Bottom of the lowest band, from local energies, in a simple cubic lattice with space group P4̄3n

A particle in the infinite continuum has H = −∇² + V, where

V = 0.3 C₁ − 0.4 C₂ − 0.5 C₃
C₁ = cos(x + y) + cos(x − y) + cyclic
C₂ = cos 2x cos y − cos 2x cos z + cyclic
C₃ = sin 2x sin y sin z + cyclic

Lengths are in units of a/2π and energies of (2πħ/a)²/2m, for a cube of side a. Reciprocal vectors G = (h, j, l) have integer entries, and |G|² = h² + j² + l². Bound the least energy E₀, which is measured from V's mean. “+ cyclic” adds the two images, under x → y → z → x, of all the terms before it in its sum.

Bounds and percentage ranges are rounded outwards (lower limits down, upper ones up). Percentages come from the printed numbers.

Term by term V ≥ −(0.3×6 + 0.4×6 + 0.5×3) = −5.7, and subdividing the cell proves V ≥ v = −2.21. To improve on E₀ ≥ −2.21, write H = (∇ + ∇S)†·(∇ + ∇S) + ε, with S real and periodic. Here ε = V + ∇²S − |∇S|² is the local energy of exp(−S). The first term is nonnegative and annihilates exp(−S), so min ε ≤ E₀ ≤ max ε (Barta).

Build S from C₁, C₂ and C₃. Each symmetrized wave C below has −∇²C = tC, so its coefficient in ∇Cᵢ·∇Cⱼ is that in CᵢCⱼ times (tᵢ + tⱼ − t)/2.

wave | t | size at most
C₁ | 2 | 6
C₂ | 5 | 6
C₃ | 6 | 3
C₄ = cos 2x + cos 2y + cos 2z | 4 | 3
C₅ = cos 2x cos y cos z + cyclic | 6 | 3
C₆ = cos(2x + 2y) + cos(2x − 2y) + cyclic | 8 | 6
C₇ = cos 3x cos y + cos 3x cos z + cyclic | 10 | 6
C₈ = cos 2x cos 2y cos 2z | 12 | 1
C₉ = sin 2x sin 2y sin 2z | 12 | 1
C₁₀ = cos 3x cos 2y − cos 3x cos 2z + cyclic | 13 | 6
C₁₁ = cos 3x cos 2y cos z + cos 3x cos y cos 2z + cyclic | 14 | 6
C₁₂ = sin 3x sin 2y sin z + sin 3x sin y sin 2z + cyclic | 14 | 6
C₁₃ = cos 4x + cos 4y + cos 4z | 16 | 3
C₁₄ = cos 4x cos y cos z + cyclic | 18 | 3
C₁₅ = cos(3x + 3y) + cos(3x − 3y) + cyclic | 18 | 6
C₁₆ = cos 4x cos 2y + cos 4x cos 2z + cyclic | 20 | 6
C₁₇ = sin 4x sin 2y sin z − sin 4x sin y sin 2z + cyclic | 21 | 6
C₁₈ = cos 3x cos 3y cos 2z + cyclic | 22 | 3
C₁₉ = cos 4x cos 2y cos 2z + cyclic | 24 | 3

C₁² = 3 + 2 C₁ + 2 C₄ + 4 C₅ + (1/2) C₆, so |∇C₁|² = 6 + 2 C₁ − 4 C₅ − C₆
C₁C₂ = −(3/2) C₂ + (1/2) C₁₀, so ∇C₁·∇C₂ = −(3/2) C₂ − (3/2) C₁₀
C₁C₃ = C₃ + (3/2) C₉ + (1/2) C₁₂, so ∇C₁·∇C₃ = C₃ − 3 C₉ − (3/2) C₁₂
C₂² = 3/2 − (3/4) C₁ + (1/2) C₄ + 2 C₅ − (1/2) C₆ − (1/2) C₇ − 3 C₈ + C₁₁ + (1/2) C₁₃ − C₁₄ − (1/4) C₁₅ + (1/4) C₁₆, so |∇C₂|² = 15/2 − 3 C₁ + (3/2) C₄ + 4 C₅ − (1/2) C₆ + 3 C₈ − 2 C₁₁ − (3/2) C₁₃ + 4 C₁₄ + C₁₅ − (5/4) C₁₆
C₂C₃ = (1/4) C₁₇, so ∇C₂·∇C₃ = −(5/4) C₁₇
C₃² = 3/8 + (1/8) C₁ − (1/4) C₄ − (1/4) C₅ + (1/16) C₆ − (1/4) C₇ + (1/4) C₁₁ − (1/8) C₁₃ + (1/8) C₁₅ + (1/8) C₁₆ − (1/4) C₁₈ − (1/8) C₁₉, so |∇C₃|² = 9/4 + (5/8) C₁ − C₄ − (3/4) C₅ + (1/8) C₆ − (1/4) C₇ − (1/4) C₁₁ + (1/4) C₁₃ − (3/8) C₁₅ − (1/2) C₁₆ + (5/4) C₁₈ + (3/4) C₁₉

For S = s₁C₁ + s₂C₂ + s₃C₃, ε has mean −6 s₁² − 7.5 s₂² − 2.25 s₃², and its terms include C₁ times 0.3 − 2 s₁ − 2 s₁² + 3 s₂² − 0.625 s₃², C₂ times −0.4 − 5 s₂ + 3 s₁s₂ and C₃ times −0.5 − 6 s₃ − 2 s₁s₃.

The coefficients 0.15, −0.08 and −1/12 would make ∇²S cancel V. Tuned for a term-by-term estimate, S = 0.14 C₁ − 0.087 C₂ − 0.079 C₃ gives
ε = −0.18840975 − 0.000393625 C₁ − 0.00154 C₂ − 0.00388 C₃ − 0.0051125 C₄ + 0.05280475 C₅ + 0.022604375 C₆ + 0.00156025 C₇ − 0.022707 C₈ − 0.06636 C₉ − 0.03654 C₁₀ + 0.01669825 C₁₁ − 0.03318 C₁₂ + 0.00979325 C₁₃ − 0.030276 C₁₄ − 0.005228625 C₁₅ + 0.01258175 C₁₆ + 0.0171825 C₁₇ − 0.00780125 C₁₈ − 0.00468075 C₁₉.
The waves add up to at most 1.3172 in size, so E₀ ≥ −1.506.

Tuned for the true minimum, S = 0.12 C₁ − 0.081 C₂ − 0.066 C₃ gives
ε = −0.1454085 + 0.0481605 C₁ − 0.02416 C₂ − 0.08816 C₃ − 0.0054855 C₄ + 0.034623 C₅ + 0.017136 C₆ + 0.001089 C₇ − 0.019683 C₈ − 0.04752 C₉ − 0.02916 C₁₀ + 0.014211 C₁₁ − 0.02376 C₁₂ + 0.0087525 C₁₃ − 0.026244 C₁₄ − 0.0049275 C₁₅ + 0.01037925 C₁₆ + 0.013365 C₁₇ − 0.005445 C₁₈ − 0.003267 C₁₉.
Subdivision proves −0.342 ≤ ε ≤ 0.37 everywhere.

Since min ε is concave in S, it can be maximized numerically, and then proved by subdivision. The listed waves join S in order of their terms' sizes in the last ε above. The shortfall is measured from the upper end of −0.1837 ≤ E₀ ≤ −0.1836, which Ritz's method and a Schur complement give in 577 fully symmetric functions (the ground state is positive, so it has that symmetry).

waves in S | rounded coefficients of C₁, C₂, C₃ | E₀ ≥ | relative shortfall | time
C₁, C₂ and C₃ | 0.12, −0.081, −0.065 | −0.326 | 78% | 1.0 s
+ C₁₀, C₁₂ | 0.14, −0.082, −0.082 | −0.296 | 61% | 0.6 s
+ C₅, C₆, C₁₁ | 0.13, −0.085, −0.076 | −0.283 | 54% | 0.7 s
+ C₉, C₁₄, C₁₅, C₁₆, C₁₇ | 0.13, −0.086, −0.078 | −0.216 | 18% | 0.9 s
+ C₄, C₇, C₈, C₁₃, C₁₈, C₁₉ | 0.14, −0.086, −0.077 | −0.199 | 8.4% | 0.98 s

The dual of the first row minimizes the energy over densities subject only to the uncertainty relation ⟨−∇²⟩ ≥ ⟨C₁⟩²/⟨6 + 2 C₁ − 4 C₅ − C₆⟩ and those for other mixtures of C₁, C₂ and C₃. These means are uncertified:

mean of | relaxed density | ground state
C₁ | −0.87 | −0.65
C₂ | 0.78 | 0.35
C₃ | 0.058 | 0.041
−∇² | 0.28 | 0.17

Second-order perturbation theory gives −0.3²×3/2 − 0.4²×(3/2)/5 − 0.5²×(3/8)/6 ≈ −0.1986, which is provably too low, by 8.1% to 8.2% of |E₀|.